Which occupied and virtual blocks of T1 and T2 matter: 7 electrons in 8 orbitals of Ti(CO)₄⁺

Ti(CO)₄⁺, tetrahedral at the metal. Bond lengths in Å: C2–O3, C6–O7 1.15. We keep 7 electrons in 8 localized ROHF/6-31G orbitals of the doublet, and freeze the other 70. Filled in the mean field: 1 = π(C2–O3), 2 = π(C6–O7), 3 = dz²(Ti). Half filled: 4 = dx²−y²(Ti). Empty: 5 = π*(C2–O3), 6 = π*(C6–O7), 7 = outer dz²(Ti), 8 = outer p(O3) + p(O7). Outer orbitals lie beyond the valence shells.

H = Σ h_pq E_pq + ½ Σ (pq|rs)(E_pq E_rs − δ_qr E_ps), where E_pq = a_p†a_q + b_p†b_q, and a and b annihilate up and down electrons. Our bounds are for this finite model, defined by these rounded integrals, with h_pq = h_qp, (pq|rs) = (qp|rs) = (rs|pq) and all others zero. Repulsion integrals under 12 were replaced by their mean field. All energies are in millihartree.
h11 = −2252, h22 = −2252, h33 = −2076, h44 = −2120, h55 = −1889, h66 = −1889, h77 = −1115, h88 = −774, h12 = −2, h14 = −10, h15 = 6, h18 = 80, h24 = −10, h26 = 6, h28 = 80, h37 = 139, h45 = 16, h46 = 16, h48 = −36, h56 = −15, h58 = 9, h68 = 9
(11|11) = 614, (11|22) = 117, (11|33) = 193, (11|44) = 196, (11|55) = 519, (11|66) = 132, (11|77) = 194, (11|88) = 323, (22|22) = 614, (22|33) = 193, (22|44) = 196, (22|55) = 132, (22|66) = 519, (22|77) = 194, (22|88) = 323, (33|33) = 398, (33|44) = 403, (33|55) = 245, (33|66) = 245, (33|77) = 371, (33|88) = 177, (44|44) = 482, (44|55) = 252, (44|66) = 252, (44|77) = 375, (44|88) = 183, (55|55) = 549, (55|66) = 155, (55|77) = 242, (55|88) = 275, (66|66) = 549, (66|77) = 242, (66|88) = 275, (77|77) = 360, (77|88) = 176, (88|88) = 313
(15|15) = 150, (18|18) = 47, (26|26) = 150, (28|28) = 47, (34|34) = 15, (37|37) = 58, (45|45) = 30, (46|46) = 30, (58|58) = 32, (68|68) = 32
(11|14) = −36, (11|15) = −105, (11|18) = −80, (11|45) = 67, (11|46) = −14, (11|58) = 72, (22|24) = −36, (22|26) = −105, (22|28) = −80, (22|45) = −14, (22|46) = 67, (22|68) = 72, (33|14) = 15, (33|15) = 34, (33|24) = 15, (33|26) = 34, (33|37) = −62, (33|45) = −44, (33|46) = −44, (33|48) = 18, (33|56) = 12, (33|58) = −14, (33|68) = −14, (44|14) = 17, (44|15) = 31, (44|24) = 17, (44|26) = 31, (44|37) = −77, (44|45) = −64, (44|46) = −64, (44|48) = 27, (44|56) = 17, (44|58) = −17, (44|68) = −17, (55|15) = 18, (55|18) = −60, (55|26) = 15, (55|37) = −19, (55|45) = 56, (55|46) = −23, (55|58) = 29, (66|15) = 15, (66|26) = 18, (66|28) = −60, (66|37) = −19, (66|45) = −23, (66|46) = 56, (66|68) = 29, (77|14) = 13, (77|15) = 32, (77|24) = 13, (77|26) = 32, (77|37) = −62, (77|45) = −39, (77|46) = −39, (77|48) = 18, (77|58) = −13, (77|68) = −13, (88|14) = −16, (88|15) = −58, (88|18) = −32, (88|24) = −16, (88|26) = −58, (88|28) = −32, (88|45) = 19, (88|46) = 19, (88|58) = 31, (88|68) = 31
(14|15) = 34, (14|58) = −13, (15|18) = 42, (15|58) = −53, (18|58) = −32, (24|26) = 34, (24|68) = −13, (26|28) = 42, (26|68) = −53, (28|68) = −32, (37|45) = 19, (37|46) = 19, (37|48) = −12, (45|46) = 13

We want the energy E of the lowest doublet to within 0.3, using only some blocks of the three-index conditions. A block takes each factor from one class of the mean field's orbitals: occupied (o), {1,2,3}; singly occupied (s), {4}; virtual (v), {5,6,7,8}. The variational 2-RDM (two-electron reduced density matrix) lower bound, or bootstrap, is a semidefinite program. Its unknowns are the one- and two-body moments (expectation values), and it minimizes ⟨H⟩ under conditions that the true state meets. The moments that it finds, the minimizer, need not be those of any state. They can be taken real, and averaged over spin rotations and the changes of orbitals' signs that leave H unchanged. For an open shell, averaging over rotations makes the program smaller but the bound weaker. We start with the sum rules ⟨N⟩ = 7, ⟨E_pq N⟩ = 7⟨E_pq⟩ and ⟨S²⟩ = ¾, and with ⟨O†O⟩ ≥ 0 for every O that removes two electrons (the P condition), adds two (Q) or moves one (G). At each step we try further conditions, shortlist them, and from that list keep the cheapest that meets the target, or else the cheapest that gains at least three quarters as much as the best. A new block can be a matrix of its own, or share one with other blocks, which adds the entries between them. If it joins the last matrix that we kept, we count only the rise in cost.

For orbital 1, say, α1 = a1†a1, β1 = b1†b1, α1′ = 1 − α1, n1 = E11, m1 = 2 − n1, and z1 and s1 project on zero and single occupation. A configuration lists the number of electrons in each orbital. The upper bound comes from a truncated configuration-interaction (CI) trial state, here CI with at most three singly occupied orbitals, at −10124.908. Its main configurations, with their weights rounded down, are 22210000 94.0%, 02212000 2.3%, 20210200 2.3%, 02221000 0.19%, 20220100 0.19%, 12211000 0.18%. We build several such states with the help of full CI, which is affordable here, and pick one with a small error. Full CI also guides the search, by showing how much is left to gain. Numbers are computed in floating point unless they are called proved. Proved bounds are rounded outwards. Unproved energies and gains can be off by 1 in their last digit, as we round them so that they add up. Working uses the printed numbers, an expectation value given without working uses the unrounded moments, and a 0 may be a small number rounded.

Step 1. P, Q and G give −10128.308, which leaves a gap of 3.400. We show a few of the moments, rounded, in units of 10⁻⁴. We mostly pick ones that differ a lot from the trial state's, or that a test below depends on.
moment | meaning | trial state | minimizer
m3 | holes in dz²(Ti) | 28 | 250
s4 | dx²−y²(Ti) singly occupied | 9946 | 9761
m1n5 | holes in π(C2–O3) times electrons in π*(C2–O3) | 1038 | 1139
n5n6 | electrons in π*(C2–O3) times electrons in π*(C6–O7) | 26 | 396
E54 | an electron from dx²−y²(Ti) to π*(C2–O3) | −38 | 52
E54m2 | an electron from dx²−y²(Ti) to π*(C2–O3), times holes in π(C6–O7) | 0 | 238
E54n5 | an electron from dx²−y²(Ti) to π*(C2–O3), times electrons in π*(C2–O3) | 69 | −13
Against the trial state, the minimizer changes the terms of H that move no electrons by +10.44. Among the others, it saves most on moving an electron from dx²−y²(Ti) to π*(C2–O3) (−2.83), then an electron from dx²−y²(Ti) to π*(C6–O7) (−2.83), then a pair from π(C2–O3) to π*(C2–O3) (−1.17).

To find the numbered tests, we scan thousands of simple three-index inequalities at the minimizer, and pick a few that it breaks, favouring short ones with a large estimated gain.

Erdahl's T1 condition is ⟨O†O + OO†⟩ ≥ 0 for any sum O of products of three annihilators. The three-body terms cancel.
(1) This tests the amplitude for moving an electron from dx²−y²(Ti) to π*(C2–O3) with the T1 operators u = a1a4b5, v = a1a5b5 and w = b1a4a5, writing (u,v) for ⟨u†v + vu†⟩.
(u,u) = ⟨α1α4β5 + α1′α4′β5′⟩ = ⟨α1′ − α1′α4 − α1′β5 + α4β5⟩ = 304 − 191 − 279 + 185 = 19
(v,v) = ⟨α1α5β5 + α1′α5′β5′⟩ = ⟨α1′ − α1′α5 − α1′β5 + α5β5⟩ = 304 − 291 − 279 + 275 = 9
(w,w) = ⟨β1α4α5 + β1′α4′α5′⟩ = ⟨β1′ − β1′α4 − β1′α5 + α4α5⟩ = 304 − 170 − 279 + 154 = 9
(u,v) = ⟨−a5†a4α1′ + a5†a4β5⟩ = −29 + (−6) = −35
(u,w) = ⟨−a1†b5†b1a5⟩ = −12
(v,w) = ⟨a1†b5†b1a4⟩ = −2
For O = 2u + 2v + w, (O,O) = 4(19) + 4(9) + 9 + 8(−35) + 4(−12) + 4(−2) = −215, which is impossible. The trial state gives 23.1.

T2 is like T1, but for products of a creator followed by two annihilators.
(2) This tests the amplitude for moving an electron from dx²−y²(Ti) to π*(C2–O3) with the T2 operators u = b4†a2a6, v = b5†a2a6 and w = b6†a2a6.
(u,u) = ⟨α2β4′α6 + α2′β4α6′⟩ = ⟨α6 + α2′β4 − α2′α6 − β4α6⟩ = 315 + 170 − 291 − 185 = 9
(v,v) = ⟨α2β5′α6 + α2′β5α6′⟩ = ⟨α6 + α2′β5 − α2′α6 − β5α6⟩ = 315 + 86 − 291 − 95 = 15
(w,w) = ⟨α2α6β6′ + α2′α6′β6⟩ = ⟨α6 − α2′α6 + α2′β6 − α6β6⟩ = 315 − 291 + 279 − 275 = 28
(u,v) = ⟨b5†b4α2′ − b5†b4α6⟩ = 55 − 18 = 37
(u,w) = ⟨b6†b4α2′ − b6†b4α6⟩ = 31 − (−6) = 37
(v,w) = ⟨b6†b5α2′ − b6†b5α6⟩ = −12 − 6 = −18
For O = u − v − w, (O,O) = 9 + 15 + 28 − 2(37) − 2(37) + 2(−18) = −132, which is impossible. The trial state gives 35.

A condition's cost is its number of Lagrange multipliers: one for an equation or inequality, and r(r + 1)/2 for each spin block with r rows, which makes 6304 for P, Q and G. Its least eigenvalue is that of its matrix at the current minimizer, in the moments' units, with a row for each distinct product of operators. Its gain is the rise in the bound when we add it and solve again.
condition | cost | least eigenvalue | gain
T1 on ooo | 37 | 9422 | 0.000
T1 on oos | 51 | 4775 | 0.000
T1 on oov | 744 | −31 | 0.062
T1 on oss | 6 | 120 | 0.000
T1 on osv | 378 | −66 | 0.379
T1 on ovv | 1347 | −15 | 0.053
T1 on ssv | 10 | 0.42 | 0.000
T1 on svv | 157 | 4696 | 0.000
T1 on vvv | 220 | 9425 | 0.000
T2 on o†oo | 423 | 2.1 | 0.000
T2 on o†os | 216 | −10 | 0.008
T2 on o†ov | 3294 | −19 | 0.027
T2 on o†ss | 6 | 93 | 0.000
T2 on o†sv | 378 | 4666 | 0.000
T2 on o†vv | 1347 | 9389 | 0.000
T2 on s†oo | 51 | 4744 | 0.000
T2 on s†os | 27 | 4836 | 0.000
T2 on s†ov | 378 | −10 | 0.002
T2 on s†ss | 1 | 5070 | 0.000
T2 on s†sv | 46 | 4765 | 0.000
T2 on s†vv | 157 | 4763 | 0.000
T2 on v†oo | 744 | 9379 | 0.000
T2 on v†os | 378 | 4740 | 0.000
T2 on v†ov | 5832 | −30 | 0.139
T2 on v†ss | 10 | 94 | 0.000
T2 on v†sv | 664 | −54 | 0.111
T2 on v†vv | 2380 | −14 | 0.075
We keep T1 on osv, and the gap falls to 3.021.

Step 2.
moment | meaning | trial state | minimizer
m1m2 | holes in π(C2–O3) times holes in π(C6–O7) | 28 | 429
m1n5 | holes in π(C2–O3) times electrons in π*(C2–O3) | 1038 | 1128
n5n6 | electrons in π*(C2–O3) times electrons in π*(C6–O7) | 26 | 438
E54 | an electron from dx²−y²(Ti) to π*(C2–O3) | −38 | 29
E64E56 | electrons from dx²−y²(Ti) to π*(C6–O7) and from π*(C6–O7) to π*(C2–O3) | −3 | −183

(3) This tests the amplitude for moving an electron from dx²−y²(Ti) to π*(C2–O3) with the T1 operators u = a1a5b5 and v = a1a4b5.
(u,u) = ⟨α1α5β5 + α1′α5′β5′⟩ = ⟨α1′ − α1′α5 − α1′β5 + α5β5⟩ = 300 − 288 − 276 + 270 = 6
(v,v) = ⟨α1α4β5 + α1′α4′β5′⟩ = ⟨α1′ − α1′α4 − α1′β5 + α4β5⟩ = 300 − 163 − 276 + 162 = 23
(u,v) = ⟨−a5†a4α1′ + a5†a4β5⟩ = −29 + 2 = −27
For O = 2u + v, (O,O) = 4(6) + 23 + 4(−27) = −61, which is impossible. The trial state gives 12.8.

(4) This tests the amplitude for moving an electron from π*(C2–O3) to π*(C6–O7) with the T2 operators u = b5†a4a5, v = b5†a5a6 and w = b6†a5a6.
(u,u) = ⟨α4α5β5′ + α4′α5′β5⟩ = ⟨β5 + α4α5 − α4β5 − α5β5⟩ = 309 + 156 − 162 − 270 = 33
(v,v) = ⟨α5β5′α6 + α5′β5α6′⟩ = ⟨β5 − α5β5 + α5α6 − β5α6⟩ = 309 − 270 + 109 − 110 = 38
(w,w) = ⟨α5α6β6′ + α5′α6′β6⟩ = ⟨β6 + α5α6 − α5β6 − α6β6⟩ = 309 + 109 − 110 − 270 = 38
(u,v) = ⟨−a6†a4α5 + a6†a4β5⟩ = −58 + 24 = −34
(u,w) = ⟨a6†b5†b6a4⟩ = −34
(v,w) = ⟨b6†b5 − b6†b5α5 − b6†b5α6⟩ = −33 − 7 − 7 = −47
For O = u + v + w, (O,O) = 33 + 38 + 38 + 2(−34) + 2(−34) + 2(−47) = −121, which is impossible. The trial state gives 81.

From here on we list a block on its own only if its least eigenvalue is negative, and among the six lowest for single blocks. We try only a few shared matrices: up to five that add a block to the last matrix that we kept and, from step 3, up to two that pair new blocks of the other type, T1 or T2. Where there are more to choose from, we compare their least eigenvalues, and favour low ones. We solve with 31 conditions, and list 10.
condition | cost | least eigenvalue | gain
T1 on ovv | 1347 | −23 | 0.110
T2 on o†ov | 3294 | −0.85 | 0.005
T2 on v†ov | 5832 | −16 | 0.092
T2 on v†sv | 664 | −2.3 | 0.008
T2 on v†vv | 2380 | −16 | 0.088
T1 on osv and oov in one matrix | 1752 | −29 | 0.109
T1 on osv and oss in one matrix | 78 | −24 | 0.059
T1 on osv and ovv in one matrix | 2715 | −42 | 0.856
T1 on osv and ssv in one matrix | 106 | −13 | 0.011
T1 on osv and svv in one matrix | 613 | −6.4 | 0.011
The last addition has raised the gain of T1 on ovv from 0.053 to 0.110. We keep T1 on osv and ovv in one matrix, and the gap falls to 2.165.

Step 3. The unit is now 10⁻⁵.
moment | meaning | trial state | minimizer
m1n5 | holes in π(C2–O3) times electrons in π*(C2–O3) | 10381 | 10994
m1n6 | holes in π(C2–O3) times electrons in π*(C6–O7) | 272 | 3581
n5n6 | electrons in π*(C2–O3) times electrons in π*(C6–O7) | 256 | 3894
n7n8 | electrons in outer dz²(Ti) times electrons in orbital 8 | 8 | 226
E81² | a pair from π(C2–O3) to orbital 8 | −2330 | −3545

(5) This tests the spins and occupations of dz²(Ti), outer dz²(Ti) and orbital 8 with the T2 operators u = b8†a3b7 and v = b8†b3a7.
(u,u) = ⟨α3β7β8′ + α3′β7′β8⟩ = ⟨β7 − α3′β7 + α3′β8 − β7β8⟩ = 184 − 100 + 34 − 56 = 62
(v,v) = ⟨β3α7β8′ + β3′α7′β8⟩ = ⟨α7 − β3′α7 + β3′β8 − α7β8⟩ = 184 − 100 + 29 − 57 = 56
(u,v) = ⟨−a3†b7†b3a7⟩ = −84
For O = u + v, (O,O) = 62 + 56 + 2(−84) = −50, which is impossible. The trial state gives 0.

(6) This tests the amplitude for moving a pair from dx²−y²(Ti) to π*(C2–O3) with the T1 operators u = a1a5b5 and v = a1a4b4.
(u,u) = ⟨α1α5β5 + α1′α5′β5′⟩ = ⟨α1′ − α1′α5 − α1′β5 + α5β5⟩ = 2944 − 2800 − 2697 + 2620 = 67
(v,v) = ⟨α1α4β4 + α1′α4′β4′⟩ = ⟨α1′ − α1′α4 − α1′β4 + α4β4⟩ = 2944 − 1752 − 1733 + 886 = 345
(u,v) = ⟨a5†b5†b4a4⟩ = −286
For O = 2u + v, (O,O) = 4(67) + 345 + 4(−286) = −531, which is impossible. The trial state gives 300.

We solve with 32 conditions, and list 11.
condition | cost | least eigenvalue | gain
T1 on oov | 744 | −25 | 0.001
T2 on o†ov | 3294 | −12 | 0.000
T2 on v†ov | 5832 | −102 | 0.097
T2 on v†vv | 2380 | −47 | 0.021
T1 on osv, ovv and ooo in one matrix | 643 | −245 | 0.025
T1 on osv, ovv and oov in one matrix | 3696 | −267 | 0.417
T1 on osv, ovv and oss in one matrix | 222 | −193 | 0.124
T1 on osv, ovv and ssv in one matrix | 298 | −54 | 0.026
T1 on osv, ovv and svv in one matrix | 1489 | −44 | 0.079
T2 on o†vv and v†ov in one matrix | 12651 | −221 | 0.168
T2 on o†ov and v†oo in one matrix | 7062 | −218 | 0.014
We keep T1 on osv, ovv and oov in one matrix, and the gap falls to 1.748.

Step 4.
moment | meaning | trial state | minimizer
m1n6 | holes in π(C2–O3) times electrons in π*(C6–O7) | 272 | 3994
m3n7 | holes in dz²(Ti) times electrons in outer dz²(Ti) | 464 | 557
n5n6 | electrons in π*(C2–O3) times electrons in π*(C6–O7) | 256 | 4058
n7n8 | electrons in outer dz²(Ti) times electrons in orbital 8 | 8 | 172
E81² | a pair from π(C2–O3) to orbital 8 | −2330 | −3263
Against the trial state, the minimizer changes the terms of H that move no electrons by +3.57. Among the others, it saves most on moving a pair from π(C2–O3) to orbital 8 (−0.44), then a pair from π(C6–O7) to orbital 8 (−0.44), then an electron from π(C2–O3) to π*(C2–O3) (−0.43).

(7) This tests a diagonal element of T2 on dz²(Ti), outer dz²(Ti) and orbital 8, with u = b8†a3a7.
(u,u) = ⟨α3α7β8′ + α3′α7′β8⟩ = ⟨α7 − α3′α7 + α3′β8 − α7β8⟩ = 181 − 181 + 27 − 43 = −16, which is impossible. The trial state gives 0.

We solve with 31 conditions, and list 10.
condition | cost | least eigenvalue | gain
T1 on ssv | 10 | −18 | 0.003
T2 on v†ov | 5832 | −63 | 0.064
T2 on v†vv | 2380 | −34 | 0.014
T1 on osv, ovv, oov and ooo in one matrix | 943 | −139 | 0.035
T1 on osv, ovv, oov and oss in one matrix | 330 | −110 | 0.077
T1 on osv, ovv, oov and ssv in one matrix | 442 | −80 | 0.042
T1 on osv, ovv, oov and svv in one matrix | 2137 | −62 | 0.100
T1 on osv, ovv, oov and vvv in one matrix | 2548 | −78 | 0.084
T2 on o†vv and v†ov in one matrix | 12651 | −364 | 0.140
T2 on v†oo and v†vv in one matrix | 5716 | −126 | 0.032
We keep T2 on o†vv and v†ov in one matrix, and the gap falls to 1.608.

Step 5.
moment | meaning | trial state | minimizer
z2 | π(C6–O7) empty | 2704 | 2792
m1m2 | holes in π(C2–O3) times holes in π(C6–O7) | 283 | 2367
m1n6 | holes in π(C2–O3) times electrons in π*(C6–O7) | 272 | 2297
E51 | an electron from π(C2–O3) to π*(C2–O3) | 5054 | 5105
E62n6 | an electron from π(C6–O7) to π*(C6–O7), times electrons in π*(C6–O7) | −947 | −1037

(8) This tests the amplitude for moving two electrons from π(C6–O7) to dx²−y²(Ti) and π*(C6–O7) with the T2 operators u = b2†a2a6, v = b6†a2a6 and w = b2†a4a6.
(u,u) = ⟨α2β2′α6 + α2′β2α6′⟩ = ⟨α2′ − α2′β2′ − α2′α6 + β2′α6⟩ = 16
(v,v) = ⟨α2α6β6′ + α2′α6′β6⟩ = ⟨α6 − α2′α6 + α2′β6 − α6β6⟩ = 162
(w,w) = ⟨β2′α4α6 + β2α4′α6′⟩ = ⟨1 − β2′ − α4 − α6 + β2′α4 + β2′α6 + α4α6⟩ = 49787
(u,v) = ⟨b6†b2α2′ − b6†b2α6⟩ = −6
(u,w) = ⟨−a4†a2 + a4†a2β2′ + a4†a2α6⟩ = −891
(v,w) = ⟨−a4†b6†b2a2⟩ = 2440
For O = 20u − 12v + w, (O,O) = 400(16) + 144(162) + 49787 − 480(−6) + 40(−891) − 24(2440) = −11805, which is impossible. The trial state gives 7142.

We solve with 29 conditions, and list 8.
condition | cost | least eigenvalue | gain
T2 on v†sv | 664 | −0.13 | 0.000
T2 on o†vv, v†ov and o†os in one matrix | 3402 | −44 | 0.030
T2 on o†vv, v†ov and o†ov in one matrix | 16038 | −51 | 0.074
T2 on o†vv, v†ov and o†sv in one matrix | 4626 | −43 | 0.062
T2 on o†vv, v†ov and s†ov in one matrix | 4626 | −506 | 0.229
T2 on o†vv, v†ov and v†os in one matrix | 4626 | −27 | 0.011
T1 on oos and ssv in one matrix | 97 | −32 | 0.001
T1 on ssv and svv in one matrix | 231 | −3.1 | 0.000
We keep T2 on o†vv, v†ov and s†ov in one matrix, and the gap falls to 1.379.

Step 6. The unit is now 10⁻⁴.
moment | meaning | trial state | minimizer
m1m2 | holes in π(C2–O3) times holes in π(C6–O7) | 28 | 106
m1n6 | holes in π(C2–O3) times electrons in π*(C6–O7) | 27 | 95
m2n5 | holes in π(C6–O7) times electrons in π*(C2–O3) | 27 | 95
E81² | a pair from π(C2–O3) to orbital 8 | −233 | −315
E82² | a pair from π(C6–O7) to orbital 8 | −233 | −315

We solve with 28 conditions, and list 7.
condition | cost | least eigenvalue | gain
T2 on o†vv, v†ov, s†ov and o†ov in one matrix | 18198 | −5.9 | 0.086
T2 on o†vv, v†ov, s†ov and o†sv in one matrix | 5346 | −2.5 | 0.042
T2 on o†vv, v†ov, s†ov and s†oo in one matrix | 1797 | −2.9 | 0.015
T2 on o†vv, v†ov, s†ov and v†oo in one matrix | 7728 | −3.2 | 0.060
T2 on o†vv, v†ov, s†ov and v†vv in one matrix | 15004 | −2.6 | 0.044
T1 on oos and ssv in one matrix | 97 | −0.14 | 0.000
T1 on ssv and svv in one matrix | 231 | 0.58 | 0.000
We keep T2 on o†vv, v†ov, s†ov and o†ov in one matrix, and the gap falls to 1.293.

Step 7.
moment | meaning | trial state | minimizer
m3 | holes in dz²(Ti) | 28 | 52
m1m2 | holes in π(C2–O3) times holes in π(C6–O7) | 28 | 83
m1n6 | holes in π(C2–O3) times electrons in π*(C6–O7) | 27 | 70
E81² | a pair from π(C2–O3) to orbital 8 | −233 | −309
E82² | a pair from π(C6–O7) to orbital 8 | −233 | −309
Against the trial state, the minimizer changes the terms of H that move no electrons by +2.75. Among the others, it saves most on moving a pair from π(C2–O3) to orbital 8 (−0.36), then a pair from π(C6–O7) to orbital 8 (−0.36), then an electron from π(C2–O3) to π*(C2–O3) (−0.30).

We solve with 27 conditions, and list 7.
condition | cost | least eigenvalue | gain
T2 on o†vv, v†ov, s†ov, o†ov and o†oo in one matrix | 7929 | −2.0 | 0.033
T2 on o†vv, v†ov, s†ov, o†ov and o†sv in one matrix | 7506 | −3.9 | 0.083
T2 on o†vv, v†ov, s†ov, o†ov and s†os in one matrix | 1809 | −2.3 | 0.011
T2 on o†vv, v†ov, s†ov, o†ov and v†oo in one matrix | 10752 | −3.0 | 0.073
T2 on o†vv, v†ov, s†ov, o†ov and v†vv in one matrix | 20476 | −1.6 | 0.052
T1 on ssv and svv in one matrix | 231 | 0.90 | 0.000
T1 on oos and ssv in one matrix | 97 | 0.97 | 0.000
We keep T2 on o†vv, v†ov, s†ov, o†ov and o†sv in one matrix, and the gap falls to 1.210.

We stop here, at our limit of seven steps.

T2′ extends T2 by letting each of its two squares add its own single annihilators, on any of the same orbitals, to O.
These seven additions cost 49770, and fall short of the target. Leaving out each matrix in turn would lose 0.689 and 0.538. For comparison, P, Q and G would leave 1.190 with all of T1 at a cost of 15792, or 0.199 with all of T2′ at a cost of 164856.

For the member of the multiplet with Sz = S, which S₊ annihilates, instead of the average over rotations, P, Q and G alone would cost 18200 and leave an energy gap of 1.628.

For the conditions that we kept, the Lagrange multipliers write H as a constant plus terms with nonnegative expectation values (a sum-of-squares certificate, too long to print). Rounding them and the trial state, checking in exact arithmetic and rounding the result outwards proves −10126.118 ≤ E ≤ −10124.907.
Evaluating the certificate in the trial state shows where the remaining gap is, rounded so as to add up: 0.108 in P, 0.090 in Q, 0.568 in G, 0.141 in T1 on osv, ovv and oov in one matrix and 0.303 in T2 on o†vv, v†ov, s†ov, o†ov and o†sv in one matrix. Full CI gives −10124.946, so 0.038 of the gap is the trial state's own error.